Exactly solvable pieces for the SU(3) Heisenberg model on the honeycomb lattice with centred hexagons, J = (1, 1/2)

SU(3) spins, each with three colours, sit on the infinite honeycomb lattice with centred hexagons. Its 2D cell has three sites (A1, A2, B), and A2(0,1) is A2 shifted by (0,1) cells. Each cell's nine bonds form two symmetry classes:
class 1, J₁ = 1: A1–A2, A1–A2(0,1), A1–A2(−1,1) (making a connected net)
class 2, J₂ = 1/2: A1–B, A1–B(−1,0), A1–B(−1,1), A2–B, A2–B(−1,0), A2–B(0,−1) (spokes, making a connected net)
H = Σ J Pᵢⱼ counts each bond once, and Pᵢⱼ swaps two sites' colours. Bound the ground-state energy per site, e.

Decimal bounds are rounded outwards (lower ones down, upper ones up). Gaps and percentages come from the printed numbers.

Let pₖ be the mean of ⟨P⟩ over class k. The classes have 1 and 2 bonds per site, so e = p₁ + p₂. An operator inequality on a small piece, averaged over its symmetry copies, constrains p₁ and p₂ in any state. Minimizing e under such constraints gives a lower bound. A piece's sites are numbered as listed. The sum C of all swaps within a set equals Σ (column − row) over the boxes of its Young diagram, which has at most three rows, and subsets' diagrams combine by the Littlewood–Richardson rule. Diagrams are given by row lengths, in the order of the C terms.

Single bonds allow −1 ≤ p₁, p₂ ≤ 1, so e ≥ −2, with the optimum p = (−1, −1).

Stars.
(a) On the six-arm star {A1, A2, B, A2(0,1), B(−1,0), A2(−1,1), B(−1,1)}, P₁₂+P₁₃+P₁₄+P₁₅+P₁₆+P₁₇ = C(1…7) − C(2…7) has minimum −2, at [3,3,1] [3,3] (C = 1, 3), [4,2,1] [4,2] (C = 3, 5) and [5,1,1] [5,1] (C = 7, 9), and next −1. Its bonds 1–2, 1–4, 1–6 (class 1) and 1–3, 1–5, 1–7 (class 2) give 3p₁ + 3p₂ ≥ −2, which the last optimum's −6 violates.
By (a), e = (1/3)(3p₁ + 3p₂) ≥ −2/3, now at p = (−1/3, −1/3).

Simplices gain nothing, as p = (−1/3, −1/3) still satisfies the one inequality kept for these pieces: p₁ + 2p₂ ≥ −3, from equal weights on the triangle {A1, A2, B}.

Complete multipartite pieces.
(b) On the square {A1, B, A2, A2(0,1)} (opposite corners first), P₁₃+P₁₄+P₂₃+P₂₄ = C(1…4) − C(3,4) − C(1,2) has minimum −2, at [2,1,1] [2] [1,1] (C = −2, 1, −1) and [2,2] [2] [2] (C = 0, 1, 1), up to swapping like groups of sites, and next 0, for example at [2,1,1] [1,1] [1,1] (C = −2, −1, −1). Its bonds 1–3, 1–4 (class 1) and 2–3, 2–4 (class 2) give 2p₁ + 2p₂ ≥ −2, which the last optimum's −4/3 satisfies.
They gain nothing, as p = (−1/3, −1/3) still satisfies both inequalities kept for these pieces. The other is 4p₂ ≥ −2, from equal weights on the square {A1, A2, B, B(−1,0)} (opposite corners first).

Pieces with weighted inner bonds.
(c) On the braced square {B, A1, A2, A2(0,1)}, 3(P₂₃+P₂₄) + P₁₂+P₁₃+P₁₄ = C(1…4) + 2C(2…4) − 3C(3,4) has minimum −5, at [2,1,1] [1³] [1,1] (C = −2, −3, −1) and [2,1,1] [2,1] [2] (C = −2, 0, 1), and next −3, at [2,2] [2,1] [2] (C = 0, 0, 1). Its bonds 2–3, 2–4 (class 1) and 1–2, 1–3, 1–4 (class 2), counted with their weights, give 6p₁ + 3p₂ ≥ −5, which the last optimum's −3 satisfies.
They gain nothing, as p = (−1/3, −1/3) still satisfies all 25 inequalities kept for these pieces. The others aren't listed here.

Trial states give upper bounds.
A group of n sites, antisymmetrized in n colours, has P = −1 inside. Between groups of n and m sites with s colours in common, ⟨P⟩ = s/(nm).
Colour {A1, A2} with 1,2 and {B} with 3, and repeat in every cell. Then p₁ = (−1 + 2 × 1/2)/3 = 0 and p₂ = 0, so e ≤ 0.
Colour {A1, A2, B} with 1,2,3, and repeat in every cell. Then p₁ = (−1 + 2 × 1/3)/3 = −1/9 and p₂ = (2 × (−1) + 4 × 1/3)/6 = −1/9, so e ≤ −2/9 < −0.2222.
Random colours have e = 2/3, and the second state gains 8/9 on that.

Each row keeps the pieces above it, except in the last column. Gaps run from the exact fractions above to the −2/9 of the second state, relative to that gain.
pieces added | inequalities kept for these pieces (the strongest for each left side) | e ≥ | gap | e ≥ from these and single bonds
single bonds | 4 | −2.0000 | 200% | −2.0000
stars | 7 | −0.6667 | 50% | −0.6667
simplices | 1 | −0.6667 | 50% | −2.0000
complete multipartite pieces | 2 | −0.6667 | 50% | −1.0000
pieces with weighted inner bonds | 25 | −0.6667 | 50% | −1.0477
The last column also rests on:
  3p₁ + 5p₂ ≥ −4, from weights 2 (3–4, 3–5) and 1 (1–2, 1–3, 1–4, 1–5) on the 5-site piece {A1, A2(−1,1), B, A2, A2(0,1)}
  for complete multipartite pieces, e = (1/2)(2p₁ + 2p₂) ≥ −1
  for pieces with weighted inner bonds, e = (2/21)(6p₁ + 3p₂) + (1/7)(3p₁ + 5p₂) ≥ −10/21 − 4/7 = −22/21
Of the inequalities kept in all rows together, 29 aren't printed above, as no bound in the table needs them.

So −0.6667 ≤ e ≤ −0.2222. With e ≤ −2/9, single bonds and the lettered inequalities force p₁ ≤ 0.778; p₂ ≤ 0.778.

With unweighted pieces alone, the bound depends on the number of colours as follows:
colours | inequalities that decide | e ≥
2 | 3p₁ ≥ −1 (three-arm star); p₁ + 2p₂ ≥ 0 (triangle) | −1/6
3 | 3p₁ + 3p₂ ≥ −2 (six-arm star) | −2/3
4 | 3p₁ + 3p₂ ≥ −3 (six-arm star) | −1
5 | 3p₁ + 3p₂ ≥ −4 (six-arm star) | −4/3
6 | 3p₁ + 3p₂ ≥ −5 (six-arm star) | −5/3
8 | p₁ ≥ −1 (bond); p₂ ≥ −1 (bond) | −2